A one-dimensional cluster A₃BC with contact forces

The real line holds three bosons A of mass 2, one particle B of mass 2 and one particle C of mass 9. H = Σpᵢ²/2mᵢ + Σgᵢⱼδ(xᵢ − xⱼ) over ten pairs (ħ = 1), where g(AA) = 1, g(AB) = 1, g(AC) = −2 and g(BC) = −4. Is A₃BC stable, and where is the bottom E of its spectrum?

Decimal bounds are rounded outwards (lower ones down, upper ones up). Percentages come from the printed bounds.

A pair of reduced mass μ has the cusp exp(−κ|x|), with κ = −μg: κ(AA) = −1 × 1 = −1, κ(AB) = −1 × 1 = −1, κ(AC) = 2 × 18/11 = 36/11 and κ(BC) = 4 × 18/11 = 72/11. So AC is bound at −½ × 36/11 × 2 = −36/11 and BC is bound at −½ × 72/11 × 4 = −144/11.

Hall–Post: the internal kinetic energy is the sum of the pairs' relative ones with weights (mᵢ + mⱼ)/17, and each weight divides that pair's energy. Dropping the AA and AB repulsion leaves E ≥ −3 × (36/11)/(11/17) − (144/11)/(11/17) = −4284/121 ≥ −35.4050.

Barta: E is at least the least Hψ/ψ of any positive ψ. The product ψ of the ten cusps cancels every δ, and decays in each gap at the rate a = Σκ of the pairs spanning it. With vᵢ = −∂ᵢ ln ψ/mᵢ, the ten orderings up to reflection have
ordering | a | v | Hψ/ψ = −Σ½mv² | probability, rounded to sum to 1
AAABC | 3/11, 28/11, 75/11, 180/11 | −3/22, −25/22, −47/22, −105/22, 20/11 | −5267/121 | 0.0070
AAACB | 3/11, 28/11, 75/11, 39/11 | −3/22, −25/22, −47/22, 4/11, 39/22 | −1163/121 | 0.0325
AABAC | 3/11, 28/11, 111/11, 180/11 | −3/22, −25/22, −83/22, −69/22, 20/11 | −4871/121 | 0.0048
AABCA | 3/11, 28/11, 111/11, 3/11 | −3/22, −25/22, −83/22, 12/11, 3/22 | −2531/121 | 0.2855
AACAB | 3/11, 28/11, 64/11, 39/11 | −3/22, −25/22, −4/11, 25/22, 39/22 | −767/121 | 0.0381
AACBA | 3/11, 28/11, 64/11, 3/11 | −3/22, −25/22, −4/11, 61/22, 3/22 | −1163/121 | 0.4953
ABAAC | 3/11, 64/11, 111/11, 180/11 | −3/22, −61/22, −47/22, −69/22, 20/11 | −4475/121 | 0.0021
ABACA | 3/11, 64/11, 111/11, 3/11 | −3/22, −61/22, −47/22, 12/11, 3/22 | −2135/121 | 0.1249
ACAAB | 3/11, 111/11, 64/11, 39/11 | −3/22, −12/11, 47/22, 25/22, 39/22 | −1739/121 | 0.0096
BAAAC | 39/11, 64/11, 111/11, 180/11 | −39/22, −25/22, −47/22, −69/22, 20/11 | −4079/121 | 0.0002
The least value, in AAABC, proves E ≥ −5267/121 ≥ −43.5290. The probabilities go as 1/Πa, and averaging with their unrounded values gives E ≤ −14.2102.

The v need not be a gradient. Squaring ∂ᵢ + mᵢvᵢ proves E ≥ −max Σ½mv² whenever the separation speeds of two neighbours, before and after their exchange, add up to at least −2g: −2 for AA, −2 for AB, 4 for AC and 8 for BC. The optimum rounds to this, with v reversed and negated in mirror images.
ordering | v | Σ½mv²
AAABC | 0, −0.24, −1.24, −3.11, 1.02 | 15.9491
AAACB | −0.01, −0.59, −1.59, −0.31, 3.56 | 15.98235
AABAC | 0, −0.44, −2.2, −2.33, 1.1 | 15.9075
AABCA | −0.06, −1.06, −3.32, 0.7, 1.27 | 15.9675
AACAB | −0.32, −1.32, −0.7, 2.02, 2.79 | 15.9143
AACBA | −0.44, −1.44, −0.51, 3.47, 0.7 | 15.96855
ABAAC | 0, −1.24, −1.48, −2.48, 1.16 | 15.9336
ABACA | −0.32, −2.48, −2.22, 0.85, 1.21 | 15.89655
ACAAB | −1.17, −0.95, 2.43, 1.43, 1.59 | 15.90805
BAAAC | 0, −0.67, −1.67, −2.67, 1.11 | 15.91115
In AACBA, for instance, AA has 2 × (−1) = −2, AC has 0.93 + 3.07 = 4 with ACABA, CB has 3.98 + 4.02 = 8 with AABCA and BA has −2.77 + 0.77 = −2 with AACAB. Hence E ≥ −15.98235.

For an upper bound, let the rate in a gap depend freely on the two groups that it separates: a = 0.76 for A–A₂BC, 5.5 for B–A₃C, 12.8 for C–A₃B, 3 for A₂–ABC, 7.1 for AB–A₂C, 9.7 for AC–A₂B and 5.9 for BC–A₃.
ordering | probability | v | Σ½mv² | contacts Σga
AAABC | 0.0283 | −0.38, −1.12, −1.45, −3.45, 64/45 | 24.51 | 0.76 + 3 + 5.9 − 51.2 = −41.54
AAACB | 0.0659 | −0.38, −1.12, −1.45, 2/45, 2.75 | 11.07 | 0.76 + 3 − 11.8 − 22 = −30.04
AABAC | 0.0172 | −0.38, −1.12, −3.35, −1.55, 64/45 | 24.13 | 0.76 + 3 + 9.7 − 25.6 = −12.14
AABCA | 0.2900 | −0.38, −1.12, −3.35, 149/150, 0.38 | 17.21 | 0.76 + 3 − 38.8 − 1.52 = −36.56
AACAB | 0.0547 | −0.38, −1.12, −41/90, 0.8, 2.75 | 10.54 | 0.76 − 6 − 14.2 + 5.5 = −13.94
AACBA | 0.3962 | −0.38, −1.12, −41/90, 3.17, 0.38 | 12.53 | 0.76 − 6 − 28.4 + 0.76 = −32.88
ABAAC | 0.0073 | −0.38, −3.17, −1.3, −1.55, 64/45 | 23.39 | 0.76 + 7.1 + 9.7 − 25.6 = −8.04
ABACA | 0.1225 | −0.38, −3.17, −1.3, 149/150, 0.38 | 16.47 | 0.76 + 7.1 − 19.4 − 1.52 = −13.06
ACAAB | 0.0169 | −0.38, −149/150, 1.3, 0.8, 2.75 | 14.48 | −1.52 − 19.4 + 7.1 + 5.5 = −8.32
BAAAC | 0.0010 | −2.75, −0.8, −1.3, −1.55, 64/45 | 21.40 | 5.5 + 7.1 + 9.7 − 25.6 = −3.3
The unrounded entries give E ≤ −14.7355, and sums of 3, 8 and 24 such functions, with identical particles told apart and then symmetrized, give −14.8266, −14.9963 and −15.1016 (2.4 s).

Against E ≤ −15.1016, relative gaps are 134% for Hall–Post, 188% for Barta and 5.6% for the unrounded v, whose bound is −15.9521 (20 ms). Dropping the AA repulsion lowers that to −17.962. Dropping the AB repulsion lowers that to −19.748.

The same bound on the fragments gives thresholds of at least −15.4903 for A + A₂BC, at least −14.6633 for A₂ + ABC, −144/11 for BC + A₃, at least −6.6143 for B + A₃C, at least −5.3295 for AB + A₂C, −36/11 for AC + A₂B and 0 for C + A₃B. The upper bound is not below the value for A + A₂BC, so stability is left open.